A relativistic kinetic energy with a quartic potential on the line

(a) A particle on the line has H = √(p² + M²) + V with M = 0 and V = 9x⁴ + x² + 9|x| (ħ = c = 1). Enclose its lowest energy E₀ among odd states.
(b) As in (a), with V = 9x⁴ + 2x² + 9|x|.
(c) As in (a), with V = 9x⁴ + 4x² + 9|x|.

Bounds are rounded outwards (lower ones down, upper ones up), and Kato's constant is rounded down. Gaps and percentages come from the rounded numbers as printed.

(a) Writing ψ = xf(|x|) makes f a radial function in 3 dimensions, on which |p| acts as it does there. As e^(−t|p|) preserves positivity, Barta's |p| ≥ (|p|φ)/φ holds for φ > 0. On the Poisson kernel b(b² + x²)^(−2), and on its integral over b, |p| acts as −∂/∂b. Take x > 0, since all terms are even.

Kato's inequality has the constant 2/π > 5/8 here, so |p| ≥ (5/8)/x. With U = V + (5/8)/x,
  x(U − 29/6) = 9x⁵ + x³ + 9x² − 29x/6 + 5/8 = (x − 1/4)²(9x³ + 9x²/2 + 8x/3 + 10) + x³/48 + 5x²/96 ≥ 0
so E₀ ≥ 29/6 > 4.83.

φ = (1/16 + x²)^(−1) gives |p| ≥ (1/2)/(1/16 + x²). With U = V + (1/2)/(1/16 + x²),
  (16x² + 1)(U − 73/12) = 144x⁶ + 25x⁴ + 144x³ − 289x²/3 + 9x + 23/12 = (x − 1/3)²(144x⁴ + 96x³ + 73x² + 182x + 152/9) + x/27 + 13/324 ≥ 0
so E₀ ≥ 73/12 > 6.08.

φ = (81/400 + x²)^(−2) gives |p| ≥ (27/20 − 20x²/9)/(81/400 + x²). With U = V + (27/20 − 20x²/9)/(81/400 + x²),
  (400x² + 81)(U − 20/3) = 3600x⁶ + 1129x⁴ + 3600x³ − 31271x²/9 + 729x = x²(x − 1/3)²(3600x² + 2400x + 2329) + 4886x(x − 400/1047)² + 49789x/3141 ≥ 0
so E₀ ≥ 20/3 > 6.66.

Upper bound. The state f = e^(−a²x²/2) has ⟨H⟩ = 2a/√π + 135/(4a⁴) + 3/(2a²) + 18/(√π·a). That is least near a = 3.53, and a = 7/2 gives E₀ ≤ 7/√π + 540/2401 + 6/49 + 36/(7√π) < 7.20.

So 6.66 ≤ E₀ ≤ 7.20, a gap of 7.5% of the height above M + min V (7.17). Numerically (uncertified) E₀ ≈ 7.169. On the same scale the lower bounds 4.83, 6.08 and 6.66 miss it by 33%, 15% and 7.1%, and the upper by 0.43%.

(b) Kato's inequality has the constant 2/π > 5/8 here, so |p| ≥ (5/8)/x. With U = V + (5/8)/x,
  x(U − 29/6) = 9x⁵ + 2x³ + 9x² − 29x/6 + 5/8 = (x − 1/4)²(9x³ + 9x²/2 + 8x/3 + 10) + 49x³/48 + 5x²/96 ≥ 0
so E₀ ≥ 29/6 > 4.83.

φ = (1/16 + x²)^(−1) gives |p| ≥ (1/2)/(1/16 + x²). With U = V + (1/2)/(1/16 + x²),
  (16x² + 1)(U − 221/36) = 144x⁶ + 41x⁴ + 144x³ − 866x²/9 + 9x + 67/36 = (x − 1/3)²(144x⁴ + 96x³ + 289x²/4 + 363x/2 + 67/4) + 67x⁴/4 ≥ 0
so E₀ ≥ 221/36 > 6.13.

φ = (289/1600 + x²)^(−2) gives |p| ≥ (51/40 − 40x²/17)/(289/1600 + x²). With U = V + (51/40 − 40x²/17)/(289/1600 + x²),
  (1600x² + 289)(U − 27/4) = 14400x⁶ + 5801x⁴ + 14400x³ − 237774x²/17 + 2601x + 357/4 = (x − 3/8)²(14400x⁴ + 10800x³ + 11876x² + 87153x/4 + 1904/3) + 20299x²/408 + 3335x/256 ≥ 0
so E₀ ≥ 27/4 = 6.75.

Upper bound. The state f = e^(−a²x²/2) has ⟨H⟩ = 2a/√π + 135/(4a⁴) + 3/a² + 18/(√π·a). That is least near a = 3.61, and a = 4 gives E₀ ≤ 8/√π + 135/1024 + 3/16 + 9/(2√π) < 7.38.

So 6.75 ≤ E₀ ≤ 7.38, a gap of 8.6% of the height above M + min V (7.29). Numerically (uncertified) E₀ ≈ 7.286. On the same scale the lower bounds 4.83, 6.13 and 6.75 miss it by 34%, 16% and 7.4%, and the upper by 1.3%.

(c) Kato's inequality has the constant 2/π > 5/8 here, so |p| ≥ (5/8)/x. With U = V + (5/8)/x,
  x(U − 79/16) = 9x⁵ + 4x³ + 9x² − 79x/16 + 5/8 = (x − 1/4)²(9x³ + 9x²/2 + 91x/16 + 2335/256) + (625/256)(x − 3/20)² ≥ 0
so E₀ ≥ 79/16 > 4.93.

φ = (1/16 + x²)^(−1) gives |p| ≥ (1/2)/(1/16 + x²). With U = V + (1/2)/(1/16 + x²),
  (16x² + 1)(U − 19/3) = 144x⁶ + 73x⁴ + 144x³ − 292x²/3 + 9x + 5/3 = x(x − 3/10)²(144x³ + 432x²/5 + 2797x/25 + 25419/125) + (21913/1500)(x − 1/3)² + 49211x/112500 + 587/13500 ≥ 0
so E₀ ≥ 19/3 > 6.33.

Upper bound. The state f = e^(−a²x²/2) has ⟨H⟩ = 2a/√π + 135/(4a⁴) + 6/a² + 18/(√π·a). That is least near a = 3.75, and a = 4 gives E₀ ≤ 8/√π + 135/1024 + 3/8 + 9/(2√π) < 7.56.

So 6.33 ≤ E₀ ≤ 7.56, a gap of 16% of the height above M + min V (7.51). Numerically (uncertified) E₀ ≈ 7.505. On the same scale the lower bounds 4.93 and 6.33 miss it by 34% and 16%, and the upper by 0.73%.